20 + 12 unequal charges on the sphere S² with the Yukawa repulsion exp(−2r)/r

32 classical particles lie on the unit sphere in ℝ³: 20 of kind A with charge q = 1 and 12 of kind B with charge q = 10. A pair at chord distance r has the energy qq′ times exp(−2r)/r. Enclose the lowest total energy E₀.

Bounds are rounded outwards (lower ones down, upper ones up). Unless stated otherwise, gaps come from the printed bounds, and shares of the gap are rounded so that they add up.

Write exp(−2r)/r as f(t), with t = x·y = 1 − r²/2. The zonal polynomials of S² are P₁ = t, P₂ = (3t² − 1)/2, P₃ = (5t³ − 3t)/2, P₄ = (35t⁴ − 30t² + 3)/8, … By the addition theorem, Σ_ij z_i z_j P_k(t_ij) ≥ 0 for any weights z.

First take z = q. Then any h = Σ c_k P_k ≤ f with c₁, c₂, … ≥ 0 gives E₀ ≥ [19600c₀ − 1220h(1)]/2, as Σq = 140 and Σq² = 1220. That is the Delsarte–Yudin problem for M = 980/61 ≈ 16.066 equal particles. If their low multipoles vanished, a particle's partners would have Σ t^j = M⟨t^j⟩ − 1, with the uniform average ⟨t^j⟩, that is −1, 4.3552, −1, 2.2131, −1, 1.2951, … The best h of degree m touches f at the nodes t of their Gauss or Radau rule, with weights w, and proves 610 Σ w f. The table uses the unrounded t and w.
m | t (w) | f(t) | lower bound
1 | −0.066 (15.07) | 0.03690 | 339
2 | −1 (3.71), 0.239 (11.36) | 0.009158, 0.06867 | 496
3 | −0.617 (7.3), 0.451 (7.77) | 0.01525, 0.1173 | 623
4 | −1 (1.56), −0.374 (7.33), 0.535 (6.17) | 0.009158, 0.02192, 0.1508 | 674.4
5 | −0.822 (3.55), −0.179 (6.24), 0.577 (5.27) | 0.01151, 0.03019, 0.1726 | 694.6
6 | −1 (0.06), −0.816 (3.53), −0.176 (6.21), 0.577 (5.26) | 0.009158, 0.01161, 0.03034, 0.1728 | 694.8

A single h touches f at the same t for all pairs, whatever their charges. Instead give pairs of the kinds a and b their own h_ab = c_ab + Σ G_k[a, b] P_k ≤ f. If the matrices G_k are positive semidefinite, each multipole term T_k = ½ Σ_ij q_i q_j G_k[a_i, a_j] P_k(t_ij) is nonnegative, and E is a constant plus Σ_pairs qq′(f − h_ab) + Σ T_k. A certificate of degree 4, checked in interval arithmetic, is
h_AA = 0.10801 + 0.2744 P₁ + 0.2658 P₂ + 0.2216 P₃ + 0.1312 P₄
h_AB = 0.11122 + 0.2252 P₁ + 0.1969 P₂ + 0.1279 P₃ + 0.054 P₄
h_BB = 0.10158 + 0.1849 P₁ + 0.1459 P₂ + 0.0771 P₃ + 0.0236 P₄
The G_k pass an exact positivity test, with determinants 2.2×10⁻⁵, 1.1×10⁻⁵, 0.00073, 0.00018. The constant is qq′c_ab for each pair, less ½q² Σ_k G_k[a, a] for each particle:
E₀ ≥ 190 × 0.10801 + 2400 × 0.11122 + 6600 × 0.10158 − 10 × 0.893 − 600 × 0.4315 = 690.0479.

Semidefinite programs give the best certificates. The middle columns are the dual optimum's nearest shell with at least 0.05 partners, as t (partners), and are uncertified.
degree | A around A | A around B | B around B | lower bound | seconds
1 | 0.047 (19) | −0.019 (20) | −0.087 (11) | 340 | 0.09
2 | 0.394 (15.79) | 0.306 (14.71) | 0.207 (8.36) | 499 | 0.1
4 | 0.757 (11.79) | 0.631 (6.71) | 0.481 (4.91) | 690.3 | 0.2
7 | 0.894 (5.33) | 0.724 (4.93) | 0.505 (4.45) | 737.0 | 0.3
10 | 0.92 (1.63) | 0.763 (5.28) | 0.506 (3.85) | 746.37 | 0.5
16 | 0.92 (0.83) | 0.776 (5.22) | 0.515 (3.19) | 749.09 | 0.98
24 | 0.92 (0.84) | 0.776 (5.21) | 0.515 (3.2) | 749.10 | 1.8

The best of 800 numerical descents (point group D2) has its nearest pairs in these ranges (up to four in a row).
pairs | t (partners) | energy of all such pairs
A around A | 0.92 to 0.86 (1.2), 0.67 to 0.54 (2.2), 0.42 to 0.4 (0.8), 0.34 to 0.22 (4.8) | 21.400
A around B | 0.8 to 0.75 (5), 0.47 to 0.33 (2), 0.1 to 0.01 (3), −0.06 to −0.22 (3.33) | 308.091
B around B | 0.54 to 0.47 (3), 0.34 to 0.27 (2), −0.18 (0.67), −0.25 (0.67) | 420.941
So 749.10 ≤ E₀ ≤ 750.44. Relative to the upper bound, the gap is 7.4% with a single h of degree 6, and with matrices 55% at degree 1, 34% at 2, 8.0% at 4, 1.8% at 7, 0.54% at 10, 0.18% at 16 and 0.18% at 24.

From unrounded values, the last gap comes from f − h on AB pairs (23%), f − h on BB pairs (15%), T₆ (9%), T₇ (9%) and other terms, each no larger (44% in all). In the degree-24 certificate, the top eigenvectors of G₁, G₂, …, times the charges, weight a B 7.09, 6.05, 4.81, 3.47, 2.14, 0.91, −0.15, −0.97 times as much as an A, against the charge ratio 10.